Is there a complete gap above band 1 of a body-centred tetragonal lattice with space group I4mm?

An atom in the infinite continuum has H = −∇² + V with

V = −2 (cos x cos z + cos y cos z) + sin 2z.

The coordinates are the phases bᵢ·r of the conventional cell's reciprocal basis, so ∇² = ∂x² + ∂y² + 0.75∂z², with energies in units of ħ²b₁²/2m. Reciprocal vectors G = (h, j, l) have integer entries with h + j + l even, and |G|² = h² + j² + 0.75l². Bound Δ = min E₂(k) − max E₁(k), over the whole Brillouin zone of the primitive cell.

Bounds are rounded outwards (lower ones down, upper ones up), and squared distances are rounded up. Percentages and bounds on Δ come from the printed numbers, unless marked “before rounding” or “by slope”.

Term by term V ≥ −(2×2 + 1×1) = −5, and subdividing the cell proves V ≥ v = −4.41. Treated as separate oscillators (uncertified), the wells give Δ ≈ 1.9.

well at (in units of π) | per primitive cell | V | curvatures κ | quanta √(2κ) | lowest level
(0, 0, 1.88) | 1 | −4.40 | 1.86, 1.86, 4.84 | 1.93, 1.93, 3.11 | −0.92

Symmetry and time reversal leave 1/16 of the zone, a polyhedron with corners Γ = (0, 0, 0), (1/2, 1/2, 0), (1/2, 1/2, 1/2), (0, 0, 1), (7/8, 0, 0), (1/8, 0, 1), (7/8, 1/8, 0) and (1/8, 1/8, 1), where |k|² ≤ 25/32. Plane waves up to a cutoff give upper bounds. On the rest H(k) ≥ d(G) = (|G| − |k|max)² − 4.41. If every d exceeds 0.4, subtracting Σ V|G⟩⟨G|V/(d − 0.4) over them (Schur) gives a lower matrix, whose levels below 0.4 are lower bounds at every k. Where a coarse search puts the edges, the two matrices give:

G² up to | waves | least d | E₁ at (0, 0, 1) | E₂ at (1/2, 1/2, 0)
5 | 27 | (√5.75 − 0.884)² − 4.41 ≈ −2.1 | ≤ −1.09, no lower bound | ≤ 0.15, no lower bound
8 | 63 | (√9.75 − 0.884)² − 4.41 ≈ 0.6 | [−1.54, −1.27] | [−1.50, −0.07]
14 | 145 | (√15.75 − 0.884)² − 4.41 ≈ 5.1 | [−1.3109, −1.3043] | [−0.0964, −0.0952]
23.75 | 305 | (√25.75 − 0.884)² − 4.41 ≈ 13.1 | [−1.30745, −1.30734] | [−0.09572, −0.09571]

With 305 waves, the symmetry points and corners show that Δ ≤ −0.09 + 1.31 = 1.22:

k | levels for V = 0 | E₁ | E₂
Γ | 0, 7/4 (×8) | [−1.37, −1.36] | [0.28, 0.29]
(1/2, 0, 1/2) | 7/16 (×2) | [−1.33, −1.32] | [−0.03, −0.02]
(1/2, 1/2, 0) | 1/2 (×2) | [−1.32, −1.31] | [−0.10, −0.09]
(1/2, 1/2, 1/2) | 11/16 (×4) | [−1.32, −1.31] | [0.00, 0.01]
(0, 0, 1) | 3/4 (×2) | [−1.31, −1.30] | [0.13, 0.14]
(7/8, 0, 0) | 0.77 (×3) | [−1.31, −1.30] | [0.09, 0.10]
(7/8, 1/8, 0) | 25/32 (×4) | [−1.31, −1.30] | [0.08, 0.09]

In between, use that H(k) − |k|² is affine in k. Cut the domain into five cells and freeze the lowest state of each centre. Its energy is at least E₁ and convex in k, so the corners prove E₁ ≤ −0.93:

corners | top Ritz value there
Γ, (0, 0, 1), (1/8, 0, 1), (1/8, 1/8, 1) | −0.93, −1.24, −1.24, −1.23
Γ, (1/2, 1/2, 0), (1/2, 1/2, 1/2), (7/8, 1/8, 0) | −1.05, −1.24, −1.15, −1.09
Γ, (1/2, 1/2, 1/2), (1/8, 0, 1), (1/8, 1/8, 1) | −1.01, −1.09, −1.16, −1.18
Γ, (1/2, 1/2, 1/2), (7/8, 0, 0), (1/8, 0, 1) | −1.10, −1.13, −0.94, −0.95
Γ, (1/2, 1/2, 1/2), (7/8, 0, 0), (7/8, 1/8, 0) | −1.00, −1.08, −1.16, −1.18

For E₂, cut the domain afresh, and in each cell add to the lower matrix a large multiple of the projector on the centre's lowest state. That has rank one, so the least eigenvalue μ is still at most E₂. For any point c, μ − |k − c|² is concave in k, so its least value at the corners bounds the whole cell. With rounded entries this gives E₂ ≥ −0.42:

corners | μ there | c | squared distance to c | least difference
Γ, (0, 0, 1), (1/8, 0, 1), (1/8, 1/8, 1) | 0.27, 0.13, 0.09, 0.08 | (0.08, 0.08, 0.62) | 0.31, 0.13, 0.12, 0.12 | −0.04
Γ, (1/2, 1/2, 0), (1/2, 1/2, 1/2), (7/8, 1/8, 0) | 0.02, −0.14, −0.05, −0.07 | (0.47, 0.19, 0.13) | 0.27, 0.11, 0.20, 0.19 | −0.26
Γ, (1/2, 1/2, 1/2), (1/8, 0, 1), (1/8, 1/8, 1) | 0.20, −0.17, 0.09, 0.08 | (0.34, 0.32, 0.53) | 0.43, 0.06, 0.32, 0.25 | −0.23
Γ, (1/2, 1/2, 1/2), (7/8, 0, 0), (1/8, 0, 1) | 0.13, −0.14, −0.16, 0.01 | (0.55, 0, 0.44) | 0.45, 0.26, 0.26, 0.42 | −0.42
Γ, (1/2, 1/2, 1/2), (7/8, 0, 0), (7/8, 1/8, 0) | −0.01, −0.11, −0.02, −0.01 | (0.44, 0.2, 0.2) | 0.27, 0.17, 0.26, 0.23 | −0.28

Conversely, E₁ ≥ −1.30745 at (0, 0, 1) and E₂ ≤ −0.09571 at (1/2, 1/2, 0), so Δ ≤ 1.21174. The slack is the distance to that, as a share of its size. Now bisect the worst cell repeatedly, each half keeping its parent's bound if that is better. Here the corner values and distances aren't rounded. For comparison, the last column uses only that √(E + 4.41) has slope at most 1 in k, with at least as many cells.

cells | max E₁ ≤ | min E₂ ≥ | Δ ≥ | slack | time | Δ ≥, by slope
5 + 5 | −0.93 | −0.41 | 0.52 | 57% | 1.0 s | −3.63
8 + 8 | −1.01 | −0.27 | 0.74 | 39% | 2.0 s | −3.19
40 + 40 | −1.19 | −0.14 | 1.05 | 13% | 12 s | −1.33
200 + 200 | −1.280 | −0.096 | 1.184 | 2.3% | 58 s | −0.18
800 + 200 | −1.3023 | −0.0958 | 1.2065 | 0.43% | 88 s | 0.43

So 1.2065 ≤ Δ ≤ 1.21174, and the gap is complete. Before rounding, the cutoff's uncertainty in the two levels behind the upper bound makes up 2.0% of this interval. Discarding the cells whose bounds rule them out puts the minimum within 0.0097 of (1/2, 1/2, 0), up to symmetry. The oscillator estimate is about 1.6 times the gap.

The same proof at other depths gives:

V scaled by | max E₁ | min E₂ | Δ
0.25 | [0.42, 0.44] | [0.46, 0.47] | [0.02, 0.05]
0.5 | [−0.08, −0.06] | [0.35, 0.37] | [0.41, 0.45]
0.75 | [−0.67, −0.63] | [0.17, 0.18] | [0.80, 0.85]
1 | [−1.30745, −1.3023] | [−0.0958, −0.09571] | [1.2065, 1.21174]